Four spins coupled to one boson mode

X and Z are Pauli matrices, a string is a product of them, and a annihilates a boson. Enclose the lowest eigenvalue E₀ of
  (a) H = −X₁ − X₂ − X₃ − 2X₄ + 4a†a + (a + a†)(Z₁ + 2Z₂ + Z₃ + 2Z₄)
  (b) H = −X₁ − 2X₂ − 3X₃ − X₄ + a†a + (a + a†)(Z₁ + Z₂ + Z₃ + Z₄)
  (c) H = −3X₁ − X₂ − 4X₃ − 3X₄ + a†a + (a + a†)(2Z₁ + Z₂ + Z₃ + 2Z₄)
  (d) H = −X₁ − 3X₂ − 3X₃ − X₄ + 2a†a + (a + a†)(Z₁ + Z₂ + Z₃ + 2Z₄)

Bounds are rounded outwards (lower ones down, upper ones up). Percentages come from the rounded numbers as printed.

(a) A mode of frequency ω that couples to a spin operator Q has ωa†a + (a + a†)Q = ω(a + Q/ω)†(a + Q/ω) − Q²/ω. The first term is nonnegative, and is dropped. Here Q²/ω is
  (Z₁ + 2Z₂ + Z₃ + 2Z₄)²/4 = 5/2 + Z₁Z₂ + (1/2)Z₁Z₃ + Z₁Z₄ + Z₂Z₃ + 2Z₂Z₄ + Z₃Z₄, for a
so H ≥ −5/2 + K, with K = −X₁ − X₂ − X₃ − 2X₄ − Z₁Z₂ − (1/2)Z₁Z₃ − Z₁Z₄ − Z₂Z₃ − 2Z₂Z₄ − Z₃Z₄. On any set of mutually anticommuting strings P, Σ⟨P⟩² ≤ 1, because the operator Σ⟨P⟩P has the mean Σ⟨P⟩² and squares to that same number. These inequalities can be added with weights. The weighted sets
  4 × {X₁, Z₁Z₂}
  1 × {X₁, Z₁Z₃}
  1 × {X₃, Z₁Z₃}
  4 × {X₂, Z₂Z₃}
  4 × {X₄, Z₁Z₄}
  2 × {X₂, Z₂Z₄}
  6 × {X₄, Z₂Z₄}
  4 × {X₃, Z₃Z₄}
add up to 5⟨X₁⟩² + 6⟨X₂⟩² + 5⟨X₃⟩² + 10⟨X₄⟩² + 4⟨Z₁Z₂⟩² + 2⟨Z₁Z₃⟩² + 4⟨Z₁Z₄⟩² + 4⟨Z₂Z₃⟩² + 8⟨Z₂Z₄⟩² + 4⟨Z₃Z₄⟩² ≤ 26. By Cauchy–Schwarz, with each squared coupling divided by its coefficient in that sum,
  ⟨K⟩² ≤ 26·(1/5 + 1/6 + 1/5 + 4/10 + 1/4 + (1/4)/2 + 1/4 + 1/4 + 4/8 + 1/4) = 4043/60,
so E₀ ≥ −10.7088.

For an upper bound, give the spins (⟨Z⟩, ⟨X⟩) = (−0.96, 0.28), (−0.96, 0.28), (−0.96, 0.28), (−0.96, 0.28), so that ⟨Q⟩ is −5.76 for a. A coherent state with a = −⟨Q⟩/ω adds −⟨Q⟩²/ω, and ⟨H⟩ = −0.28 − 0.28 − 0.28 − 2·0.28 − 0.25·33.1776 = −9.6944.

Hence −10.7088 ≤ E₀ ≤ −9.6944, a gap of 10% of the trial energy's depth below the mean over all spin states with no bosons (at 0). Numerically (uncertified) E₀ ≈ −9.8260, so the lower bound has 87% of the slack.

(b) Here Q²/ω is
  (Z₁ + Z₂ + Z₃ + Z₄)²/1 = 4 + 2Z₁Z₂ + 2Z₁Z₃ + 2Z₁Z₄ + 2Z₂Z₃ + 2Z₂Z₄ + 2Z₃Z₄, for a
so H ≥ −4 + K, with K = −X₁ − 2X₂ − 3X₃ − X₄ − 2Z₁Z₂ − 2Z₁Z₃ − 2Z₁Z₄ − 2Z₂Z₃ − 2Z₂Z₄ − 2Z₃Z₄. The weighted sets
  3 × {X₁, Z₁Z₂}
  1 × {X₂, Z₁Z₂}
  4 × {X₃, Z₁Z₃}
  2 × {X₂, Z₂Z₃}
  2 × {X₃, Z₂Z₃}
  1 × {X₁, Z₁Z₄}
  3 × {X₄, Z₁Z₄}
  4 × {X₂, Z₂Z₄}
  4 × {X₃, Z₃Z₄}
add up to 4⟨X₁⟩² + 7⟨X₂⟩² + 10⟨X₃⟩² + 3⟨X₄⟩² + 4⟨Z₁Z₂⟩² + 4⟨Z₁Z₃⟩² + 4⟨Z₁Z₄⟩² + 4⟨Z₂Z₃⟩² + 4⟨Z₂Z₄⟩² + 4⟨Z₃Z₄⟩² ≤ 24. By Cauchy–Schwarz,
  ⟨K⟩² ≤ 24·(1/4 + 4/7 + 9/10 + 1/3 + 4/4 + 4/4 + 4/4 + 4/4 + 4/4 + 4/4) = 6766/35,
so E₀ ≥ −17.9038.

For an upper bound, give the spins (⟨Z⟩, ⟨X⟩) = (−1, 0), (−0.96, 0.28), (−0.96, 0.28), (−1, 0), so that ⟨Q⟩ is −3.92 for a. Then ⟨H⟩ = −2·0.28 − 3·0.28 − 15.3664 = −16.7664.

Hence −17.9038 ≤ E₀ ≤ −16.7664, a gap of 6.8% of the trial energy's depth below the mean over all spin states with no bosons (at 0). Numerically E₀ ≈ −16.9409, so the lower bound has 85% of the slack.

(c) Here Q²/ω is
  (2Z₁ + Z₂ + Z₃ + 2Z₄)²/1 = 10 + 4Z₁Z₂ + 4Z₁Z₃ + 8Z₁Z₄ + 2Z₂Z₃ + 4Z₂Z₄ + 4Z₃Z₄, for a
so H ≥ −10 + K, with K = −3X₁ − X₂ − 4X₃ − 3X₄ − 4Z₁Z₂ − 4Z₁Z₃ − 8Z₁Z₄ − 2Z₂Z₃ − 4Z₂Z₄ − 4Z₃Z₄. The weighted sets
  2 × {X₁, Z₁Z₂}
  2 × {X₃, Z₁Z₃}
  1 × {X₃, Z₂Z₃}
  1 × {X₁, Z₁Z₄}
  3 × {X₄, Z₁Z₄}
  1 × {X₂, Z₂Z₄}
  1 × {X₄, Z₂Z₄}
  2 × {X₃, Z₃Z₄}
add up to 3⟨X₁⟩² + ⟨X₂⟩² + 5⟨X₃⟩² + 4⟨X₄⟩² + 2⟨Z₁Z₂⟩² + 2⟨Z₁Z₃⟩² + 4⟨Z₁Z₄⟩² + ⟨Z₂Z₃⟩² + 2⟨Z₂Z₄⟩² + 2⟨Z₃Z₄⟩² ≤ 13. By Cauchy–Schwarz,
  ⟨K⟩² ≤ 13·(9/3 + 1 + 16/5 + 9/4 + 16/2 + 16/2 + 64/4 + 4 + 16/2 + 16/2) = 15977/20,
so E₀ ≥ −38.2640.

For an upper bound, give the spins (⟨Z⟩, ⟨X⟩) = (−1, 0), (−1, 0), (−0.96, 0.28), (−1, 0), so that ⟨Q⟩ is −5.96 for a. Then ⟨H⟩ = −4·0.28 − 35.5216 = −36.6416.

Hence −38.2640 ≤ E₀ ≤ −36.6416, a gap of 4.4% of the trial energy's depth below the mean over all spin states with no bosons (at 0). Numerically E₀ ≈ −37.0788, so the lower bound has 73% of the slack.

(d) Here Q²/ω is
  (Z₁ + Z₂ + Z₃ + 2Z₄)²/2 = 7/2 + Z₁Z₂ + Z₁Z₃ + 2Z₁Z₄ + Z₂Z₃ + 2Z₂Z₄ + 2Z₃Z₄, for a
so H ≥ −7/2 + K, with K = −X₁ − 3X₂ − 3X₃ − X₄ − Z₁Z₂ − Z₁Z₃ − 2Z₁Z₄ − Z₂Z₃ − 2Z₂Z₄ − 2Z₃Z₄. The weighted sets
  1 × {X₁, Z₁Z₂}
  2 × {X₂, Z₁Z₂}
  3 × {X₃, Z₁Z₃}
  2 × {X₂, Z₂Z₃}
  1 × {X₃, Z₂Z₃}
  3 × {X₁, Z₁Z₄}
  3 × {X₄, Z₁Z₄}
  6 × {X₂, Z₂Z₄}
  6 × {X₃, Z₃Z₄}
add up to 4⟨X₁⟩² + 10⟨X₂⟩² + 10⟨X₃⟩² + 3⟨X₄⟩² + 3⟨Z₁Z₂⟩² + 3⟨Z₁Z₃⟩² + 6⟨Z₁Z₄⟩² + 3⟨Z₂Z₃⟩² + 6⟨Z₂Z₄⟩² + 6⟨Z₃Z₄⟩² ≤ 27. By Cauchy–Schwarz,
  ⟨K⟩² ≤ 27·(1/4 + 9/10 + 9/10 + 1/3 + 1/3 + 1/3 + 4/6 + 1/3 + 4/6 + 4/6) = 2907/20,
so E₀ ≥ −15.5562.

For an upper bound, give the spins (⟨Z⟩, ⟨X⟩) = (0.96, 0.28), (0.8, 0.6), (0.8, 0.6), (1, 0), so that ⟨Q⟩ is 4.56 for a. Then ⟨H⟩ = −0.28 − 3·0.6 − 3·0.6 − 0.5·20.7936 = −14.2768.

Hence −15.5562 ≤ E₀ ≤ −14.2768, a gap of 9.0% of the trial energy's depth below the mean over all spin states with no bosons (at 0). Numerically E₀ ≈ −14.4229, so the lower bound has 89% of the slack.